A sum of squares for the Ising model in a tilted field on a triangle

Each site has a spin ½ with Pauli matrices X, Y, Z, and a string is a product of these. Enclose the lowest eigenvalue E₀ of
  (a) H = 4Z₁Z₂ + 4Z₁Z₃ + 4Z₂Z₃ − X₁ − X₂ − X₃ − Z₁ − Z₂ − Z₃
  (b) H = 3Z₁Z₂ + 3Z₁Z₃ + 2Z₂Z₃ − X₁ − 3X₂ − 3X₃ − 2Z₁ − 2Z₂ − 2Z₃
  (c) H = −Z₁Z₂ − Z₁Z₃ − Z₂Z₃ − X₁ − X₂ − X₃ − Z₁ − Z₂ − Z₃

Bounds are rounded outwards (lower ones down, upper ones up). Unless stated otherwise, percentages come from the rounded numbers as printed.

(a) Giving each term its own lowest eigenvalue, E₀ ≥ −18. The aim is to write the energy as a constant plus squares A†A, whose means cannot be negative. H is unchanged by the site permutations (1 2 3) and (1 2). Average the ground state over the group that these generate, and write ≃ between operators that then have equal means. Then H ≃ 12Z₁Z₂ − 3X₁ − 3Z₁. In A†A, two strings with real coefficients leave a cross term only if they commute, and a relative factor i reverses that. Take
  A₁ = 7 + 7Z₁Z₂ + 8Z₁Z₃ + 7Z₂Z₃ − 2iY₁Z₂ − 2iY₂Z₃ − 2iZ₁Y₃
    A₁†A₁ = 223 + 210Z₁Z₂ + 210Z₁Z₃ + 210Z₂Z₃ − 28X₁ − 28Z₁X₂Z₃ − 32X₁Z₂Z₃ − 32X₃ − 28X₂ − 28Z₁Z₂X₃ ≃ 223 + 630Z₁Z₂ − 88X₁ − 88Z₁Z₂X₃
  A₂ = 8 + 7Z₁Z₃ − 8X₁ − 4Z₁ − 3Z₃ + 6iY₁Z₂
    A₂†A₂ = 238 + 136Z₁Z₃ − 128X₁ − 106Z₁ − 104Z₃ + 84X₁Z₂Z₃ + 48X₁Z₃ + 96Z₁Z₂ − 48X₁Z₂ ≃ 238 + 232Z₁Z₂ − 128X₁ − 210Z₁ + 84Z₁Z₂X₃
Let W = A₁†A₁ + A₂†A₂, and compare it with the energy term by term:
operator | coefficient in W | in 72H
Z₁Z₂ | 630 + 232 = 862 | 864
X₁ | −88 − 128 = −216 | −216
Z₁ | −210 | −216
Z₁Z₂X₃ | −88 + 84 = −4 | 0
1 | 223 + 238 = 461 | 0
So 72H ≃ W − 461 + 2Z₁Z₂ − 6Z₁ + 4Z₁Z₂X₃. As ⟨W⟩ ≥ 0 and no string's mean exceeds 1 in size, E₀ ≥ (−461 − 2 − 6 − 4)/72 = −473/72 ≥ −6.5695.

For an upper bound, take the state (unnormalized, with Z = 1 on ↑):
  |↑↑↑⟩ + 5|↑↑↓⟩ + 5|↑↓↑⟩ + 3|↑↓↓⟩ + 5|↓↑↑⟩ + 3|↓↑↓⟩ + 3|↓↓↑⟩ on sites 1, 2 and 3, with ⟨X₁⟩ = ⟨X₂⟩ = ⟨X₃⟩ = 70/103, ⟨Z₁⟩ = ⟨Z₂⟩ = ⟨Z₃⟩ = 17/103, ⟨Z₁Z₂⟩ = ⟨Z₁Z₃⟩ = ⟨Z₂Z₃⟩ = −33/103
This gives ⟨H⟩ = 4·(−33/103) + 4·(−33/103) + 4·(−33/103) − 70/103 − 70/103 − 70/103 − 17/103 − 17/103 − 17/103 = −657/103 ≤ −6.3786.

Hence −6.5695 ≤ E₀ ≤ −6.3786, a gap of 3.0% of the trial energy's depth below the spectrum's mean (at 0). Numerically (uncertified) E₀ ≈ −6.4157, so the lower bound has 81% of the slack. Of the unrounded lower bound's slack in the ground state, in shares rounded to add up, the squares in turn hold 11%, 12%, and the leftover terms 77%.

(b) Term by term, E₀ ≥ −21. H is unchanged by the site permutation (2 3). Average the ground state over the group that this generates, and write ≃ between operators that then have equal means. Then H ≃ 6Z₁Z₂ + 2Z₂Z₃ − X₁ − 6X₂ − 2Z₁ − 4Z₂. Take
  A₁ = 9 + 6Z₁Z₂ + 3Z₂Z₃ − 6X₂ − 4Z₂ − 2iY₁Z₂
    A₁†A₁ = 182 + 108Z₁Z₂ + 54Z₂Z₃ − 108X₂ − 72Z₂ + 36Z₁Z₃ − 48Z₁ − 24X₁ − 24Z₃ + 24Y₁Y₂ ≃ 182 + 144Z₁Z₂ + 54Z₂Z₃ − 108X₂ − 96Z₂ − 48Z₁ − 24X₁ + 24Y₁Y₂
  A₂ = 3Z₁Z₂ + 2X₁ − 3iZ₁Y₂
    A₂†A₂ = 22 − 18X₂ − 12Y₁Y₂
Let W = A₁†A₁ + 2A₂†A₂:
operator | in W | in 24H
Z₁Z₂ | 144 | 144
Z₂Z₃ | 54 | 48
X₁ | −24 | −24
X₂ | −108 + 2·(−18) = −144 | −144
Z₁ | −48 | −48
Z₂ | −96 | −96
Y₁Y₂ | 24 + 2·(−12) = 0 | 0
1 | 182 + 2·22 = 226 | 0
So 24H ≃ W − 226 − 6Z₂Z₃. Thus E₀ ≥ (−226 − 6)/24 = −29/3 ≥ −9.6667.

For an upper bound, take the state:
  3|↑↑↑⟩ + 5|↑↑↓⟩ + 5|↑↓↑⟩ + 4|↑↓↓⟩ + 7|↓↑↑⟩ + 3|↓↑↓⟩ + 3|↓↓↑⟩ + |↓↓↓⟩ on sites 1, 2 and 3, with ⟨X₁⟩ = 10/13, ⟨Z₁⟩ = ⟨Z₂Z₃⟩ = 7/143, ⟨X₂⟩ = ⟨X₃⟩ = 118/143, ⟨Z₂⟩ = ⟨Z₃⟩ = 41/143, ⟨Z₁Z₂⟩ = ⟨Z₁Z₃⟩ = −5/13
This gives ⟨H⟩ = 3·(−5/13) + 3·(−5/13) + 2·(7/143) − 10/13 − 3·(118/143) − 3·(118/143) − 2·(7/143) − 2·(41/143) − 2·(41/143) = −1312/143 ≤ −9.1748.

Hence −9.6667 ≤ E₀ ≤ −9.1748, a gap of 5.4% of the trial energy's depth below the spectrum's mean (at 0). Numerically E₀ ≈ −9.1902, so the lower bound has 97% of the slack. The squares hold 26%, 24%, and the leftover terms 50%.

(c) Term by term, E₀ ≥ −9. H is unchanged by the site permutations (1 2 3) and (1 2). Average the ground state over the group that these generate, and write ≃ between operators that then have equal means. Then H ≃ −3Z₁Z₂ − 3X₁ − 3Z₁. Take
  A₁ = 5 + 2X₂ + 4Z₂ − 10Z₃ + 5iY₃ − 2iZ₁Y₃
    A₁†A₁ = 174 + 20X₂ + 40Z₂ − 100Z₃ − 40X₂Z₃ − 80Z₂Z₃ − 100X₃ + 40Z₁X₃ − 20Z₁ ≃ 174 − 80X₁ − 80Z₁ − 80Z₁Z₂
Let W = 3A₁†A₁:
operator | in W | in 80H
Z₁Z₂ | 3·(−80) = −240 | −240
X₁ | 3·(−80) = −240 | −240
Z₁ | 3·(−80) = −240 | −240
1 | 3·174 = 522 | 0
So 80H ≃ W − 522. As ⟨W⟩ ≥ 0, E₀ ≥ −6.525.

For an upper bound, take these blocks side by side:
  6|↑⟩ + |↓⟩ on site 1, with ⟨X₁⟩ = 12/37, ⟨Z₁⟩ = 35/37
  6|↑⟩ + |↓⟩ on site 2, with ⟨X₂⟩ = 12/37, ⟨Z₂⟩ = 35/37
  6|↑⟩ + |↓⟩ on site 3, with ⟨X₃⟩ = 12/37, ⟨Z₃⟩ = 35/37
A term's mean is the product of its parts' means in the blocks. This gives ⟨H⟩ = −(35/37)·(35/37) − (35/37)·(35/37) − (35/37)·(35/37) − 12/37 − 12/37 − 12/37 − 35/37 − 35/37 − 35/37 = −8892/1369 ≤ −6.4952.

Hence −6.525 ≤ E₀ ≤ −6.4952, a gap of 0.46% of the trial energy's depth below the spectrum's mean (at 0). Numerically E₀ ≈ −6.4998, so the lower bound has 85% of the slack.